Blume–Capel model on the rectangular lattice, with J₁, J₂, J₃, J₄ and D

The infinite rectangular lattice consists of the integer points (x, y), with metric R² = x² + 2y². Each site has a spin S = 0 or ±1, and H = Σ J SᵢSⱼ + Σ D Sᵢ², counting each pair once, with couplings labelled by symmetry class.

class | R² | example | pairs per site
1 | 1 | (0,0) to (1,0) | 1
2 | 2 | (0,0) to (0,1) | 1
3 | 3 | (0,0) to (1,1) | 2
4 | 4 | (0,0) to (2,0) | 1

Bound the ground-state energy per site, E₀, for (J₁, J₂, J₃, J₄, D) = (4, 2, −3, 4, 7), (3, 2, 2, 2, 1), (2, −1, 1, 2, 1), (2, 1, 2, 2, 4), (−3, 1, 1, 1, 1), (4, 2, −1, 1, 1) and (5, −2, 1, 4, −1).

With spatial averages Q = ⟨S²⟩ and C = ⟨SᵢSⱼ⟩, the energy per site is E = J₁C₁ + J₂C₂ + 2J₃C₃ + J₄C₄ + DQ. An inequality that holds in every state of a small cluster can be averaged over all the cluster's symmetry images. That makes it a linear constraint on these moments in any configuration, periodic or not. Below, a, b, c, … are the values on a cluster's sites, in order, and brackets give the classes of their pairs. Each step adds a constraint that the last optimum violates, and minimizes E again. The steps were picked from a wider search, with the final certificate known.

For (4, 2, −3, 4, 7), E = 7Q + 4C₁ + 2C₂ − 6C₃ + 4C₄. Term by term, E ≥ −16 at the moments (Q, C₁, C₂, C₃, C₄) = (0, −1, −1, 1, −1).
On the pair a (0,0), b (1,1) [in class 3], the integer N = a−b has ⟨N⟩ = 0 and ⟨N²⟩ = 2Q − 2C₃, so N(N−1) ≥ 0 gives L₁ = Q − C₃ ≥ 0. It was −1 at the last optimum; now linear programming gives E ≥ −10 at (0, −1, −1, 0, −1).
On (0,0), (2,0) [in class 4], a² + b² + 2ab ≥ 0 in all 3² states, so L₂ = Q + C₄ ≥ 0. It was −1; now E ≥ −9 at (1, −1, −1, 1, −1).
On the triangle a (0,0), b (2,0), c (1,1) [ac, bc in class 3; ab in 4], (2c−a−b)(2c−a−b−1) ≥ 0 gives L₃ = 3Q − 4C₃ + C₄ ≥ 0. It was −2; now E ≥ −6 at (0, −1, −1, 0, 0).
On (0,0), (1,0) [in class 1], a² + b² + 2ab ≥ 0 in all 3² states, so L₄ = Q + C₁ ≥ 0. It was −1, but (1, −1, −1, 1/2, −1) still reaches −6.
On (0,0), (1,0), (2,0) [ab, bc in 1; ac in 4], ab + ac + bc ≥ −1 in all 3³ states, so L₅ = 1 + 2C₁ + C₄ ≥ 0. It was −2; now E ≥ −10/3 at (1/3, −1/3, −1, 1/6, −1/3).
On (0,0), (1,0), (0,1) [ab in 1; ac in 2; bc in 3], a² + c² + ab + 2ac + bc ≥ 0 in all 3³ states, so L₆ = 2Q + C₁ + 2C₂ + C₃ ≥ 0. It was −3/2; now E ≥ −7/3 at (5/6, −1/12, −1, 5/12, −5/6).
On the sites of L₃, a² + b² + 2c² + 2ab − 3ac − 3bc ≥ 0 in all 3³ states, so L₇ = 2Q − 3C₃ + C₄ ≥ 0. It was −5/12; now E ≥ −13/9 at (1/3, −1/3, −2/9, 1/9, −1/3).
On the sites of L₅, a² + c² + ab + 2ac + bc ≥ 0 in all 3³ states, so L₈ = Q + C₁ + C₄ ≥ 0. It was −1/3; now E ≥ −4/3 at (1/2, −1/2, −5/12, 1/3, 0).
The certificate is E + 4/3 = (4/3)L₅ + L₆ + (7/3)L₇ + (1/3)L₈, in which no term is negative. From above, a search of periodic cells suggests S = −1 where 2x + 3y ≡ 0, 1 mod 6; S = +1 for 3, 4; otherwise S = 0 (6-site cell). Per cell SᵢSⱼ sums to −2 over 6, −4 over 6, 4 over 12 and −2 over 6 pairs, and the moments are (2/3, −1/3, −2/3, 1/3, −1/3), so E₀ = −4/3.
Relative to the ordering energy (a uniformly random configuration’s energy minus this one’s), 14/3 + 4/3 = 6, the gap went 244%, 144%, 128%, 78%, 78%, 33%, 17%, 1.9%, 0, and dropping one constraint reopens it to 22% (L₅), 19% (L₆), 15% (L₇) or 1.9% (L₈). The simpler choice of S = −1 where x + y ≡ 0 mod 2; otherwise S = +1 (2-site cell) has moments (1, −1, −1, 1, 1), so the certificate's nonzero term is L₈ = 1, and it lies (1/3)·1 = 1/3 above the lower bound.

For (3, 2, 2, 2, 1), E = Q + 3C₁ + 2C₂ + 4C₃ + 2C₄. With L₁ to L₈, E ≥ −6 at (1, 0, −1/2, −1, −1).
On the sites of L₃, ab + ac + bc ≥ −1 in all 3³ states, so L₉ = 1 + 2C₃ + C₄ ≥ 0. It was −2; now E ≥ −4 at (1, −1, 0, −1, 1).
On the sites of L₆, ab + ac + bc ≥ −1 in all 3³ states, so L₁₀ = 1 + C₁ + C₂ + C₃ ≥ 0. It was −1; now E ≥ −3 at (1/2, −1/2, 0, −1/2, 0).
The certificate is E + 3 = (3/4)L₅ + (1/2)L₆ + (5/4)L₉ + L₁₀. Take S = −1 where x + 2y ≡ 0, 1 mod 4; otherwise S = +1 (4-site cell). Per cell SᵢSⱼ sums to 0 over 4, −4 over 4, 0 over 8 and −4 over 4 pairs, and the moments are (1, 0, −1, 0, −1), so E₀ = −3.
Relative to the ordering energy, 2/3 + 3 = 11/3, the gap went 82%, 27%, 0, and dropping one constraint reopens it to 55% (L₉) or 27% (L₁₀). Dropping just L₅ or L₆ costs nothing. The simpler choice of S = −1 where x ≡ 0 mod 2; otherwise S = +1 (2-site cell) has moments (1, −1, 1, −1, 1), so the certificate's nonzero term is L₆ = 2, and it lies (1/2)·2 = 1 above the lower bound.

For (2, −1, 1, 2, 1), E = Q + 2C₁ − C₂ + 2C₃ + 2C₄. With L₁ to L₁₀, E ≥ −5/2 at (1/2, −1/2, 1, −1/2, 0).
On (0,0), (0,1) [in class 2], (a−b)(a−b−1) ≥ 0 gives L₁₁ = Q − C₂ ≥ 0. It was −1/2; now E ≥ −2 at (1/2, −1/2, 1/2, −1/2, 0).
The certificate is E + 2 = L₅ + L₉ + L₁₁. Take S = −1 where x ≡ 0 mod 2; otherwise S = +1 (2-site cell). Per cell SᵢSⱼ sums to −2 over 2, 2 over 2, −4 over 4 and 2 over 2 pairs, and the moments are (1, −1, 1, −1, 1), so E₀ = −2.
Relative to the ordering energy, 2/3 + 2 = 8/3, the gap went 19%, 0, and dropping one constraint reopens it to 38% (L₅), 75% (L₉) or 19% (L₁₁). The simpler choice of S = 0 everywhere has moments (0, 0, 0, 0, 0), so the certificate's nonzero terms are L₅ = 1 and L₉ = 1, and it lies 1 + 1 = 2 above the lower bound.

For (2, 1, 2, 2, 4), E = 4Q + 2C₁ + C₂ + 4C₃ + 2C₄. With L₁ to L₁₁, E ≥ −3/2 at (1/6, −1/6, 1/6, −1/2, 0).
On the sites of L₁, a² + b² + 2ab ≥ 0 in all 3² states, so L₁₂ = Q + C₃ ≥ 0. It was −1/3; now E ≥ −1 at (1/2, −1/2, 0, −1/2, 0).
On the sites of L₃, a² + b² + 2c² + 2ab + 3ac + 3bc ≥ 0 in all 3³ states, so L₁₃ = 2Q + 3C₃ + C₄ ≥ 0. It was −1/2; now E ≥ −5/12 at (1/2, −1/2, −1/12, −1/3, 0).
On the sites of L₅, a² + 2b² + c² + 3ab + 2ac + 3bc ≥ 0 in all 3³ states, so L₁₄ = 2Q + 3C₁ + C₄ ≥ 0. It was −1/2; now E ≥ −1/3 at (2/3, −1/3, −1/3, −1/3, −1/3).
On the rectangle a (0,0), b (1,0), c (0,1), d (1,1), add these lines, whose means follow the arrows:
  a² + b² + c² + d² → 4Q
  2(ab + cd) → 4C₁
  2(ac + bd) → 4C₂
  2(ad + bc) → 4C₃
Over 3⁴ states the least sum is 0, so L₁₅ = Q + C₁ + C₂ + C₃ ≥ 0. It was −1/3; now E ≥ 0 at (0, 0, 0, 0, 0).
The certificate is E = L₈ + L₁₃ + L₁₅. Take S = 0 everywhere. Per cell SᵢSⱼ sums to 0 over 1, 0 over 1, 0 over 2 and 0 over 1 pairs, which matches the optimum, so E₀ = 0.
Relative to the ordering energy, 8/3, the gap went 56%, 38%, 16%, 13%, 0, and dropping one constraint reopens it to 7.5% (L₈), 25% (L₁₃) or 13% (L₁₅). For general couplings the multipliers are (2J₂ + J₄ + D − 2J₁ − 2J₃)/2 on L₂, J₁ − J₂ on L₈, (3D − 2J₂ − 2J₃ − 3J₄)/2 on L₁₂, (2J₃ + J₄ − D)/2 on L₁₃ and J₂ on L₁₅. Varying D alone, the proof holds for 4 ≤ D ≤ 6.

For (−3, 1, 1, 1, 1), E = Q − 3C₁ + C₂ + 2C₃ + C₄. With L₁ to L₁₅, E ≥ −22/5 at (3/5, 1, −1, −1/5, −3/5).
On the sites of L₄, (a−b)(a−b−1) ≥ 0 gives L₁₆ = Q − C₁ ≥ 0. It was −2/5; now E ≥ −4 at (1, 1, −1, −1, 1).
The certificate is E + 4 = L₉ + L₁₆ + 2(1 − C₁) + (1 + C₂). Take S = −1 where y ≡ 0 mod 2; otherwise S = +1 (2-site cell). Per cell SᵢSⱼ sums to 2 over 2, −2 over 2, −4 over 4 and 2 over 2 pairs, which matches the optimum, so E₀ = −4.
Relative to the ordering energy, 2/3 + 4 = 14/3, the gap went 8.6%, 0, and dropping one constraint reopens it to 14% (L₉) or 8.6% (L₁₆). For general couplings the multipliers are J₄ on L₉, 2J₃ − 2J₄ on L₁₂, 2J₄ + D − 2J₃ on L₁₆, 2J₃ − J₁ − 2J₄ − D on (1 − C₁) and J₂ on (1 + C₂). Varying J₃ alone, the proof holds for 1 ≤ J₃ ≤ 3/2.

For (4, 2, −1, 1, 1), E = Q + 4C₁ + 2C₂ − 2C₃ + C₄. With L₁ to L₁₆, E ≥ −6 at (1, −1, −1, 1, 1).
The certificate is E + 6 = L₁ + L₅ + 2(1 + C₁) + 2(1 + C₂) + (1 − C₃). Take S = −1 where x + y ≡ 0 mod 2; otherwise S = +1 (2-site cell). Per cell SᵢSⱼ sums to −2 over 2, −2 over 2, 4 over 4 and 2 over 2 pairs, which matches the optimum, so E₀ = −6.
As Q = 1 + L₁ − (1 − C₃), and Q ≤ 1 always, any configuration within ε of E₀ has 1 − ε ≤ Q ≤ 1.

For (5, −2, 1, 4, −1), E = −Q + 5C₁ − 2C₂ + 2C₃ + 4C₄. With L₁ to L₁₆, E ≥ −7 at (1, 0, 1, 0, −1).
The certificate is E + 7 = (5/2)L₅ + L₉ + (1 − Q) + 2(1 − C₂) + (1/2)(1 + C₄). Take S = −1 where x ≡ 0, 1 mod 4; otherwise S = +1 (4-site cell). Per cell SᵢSⱼ sums to 0 over 4, 4 over 4, 0 over 8 and −4 over 4 pairs, which matches the optimum, so E₀ = −7.
Relative to the ordering energy, −2/3 + 7 = 19/3, dropping one constraint reopens the gap to 16% (L₅) or 11% (L₉). As C₁ = (1/2)L₅ − (1/2)(1 + C₄), any configuration within ε of E₀ has −ε ≤ C₁ ≤ (1/5)ε.

The searches whose results were kept took 0.5 s.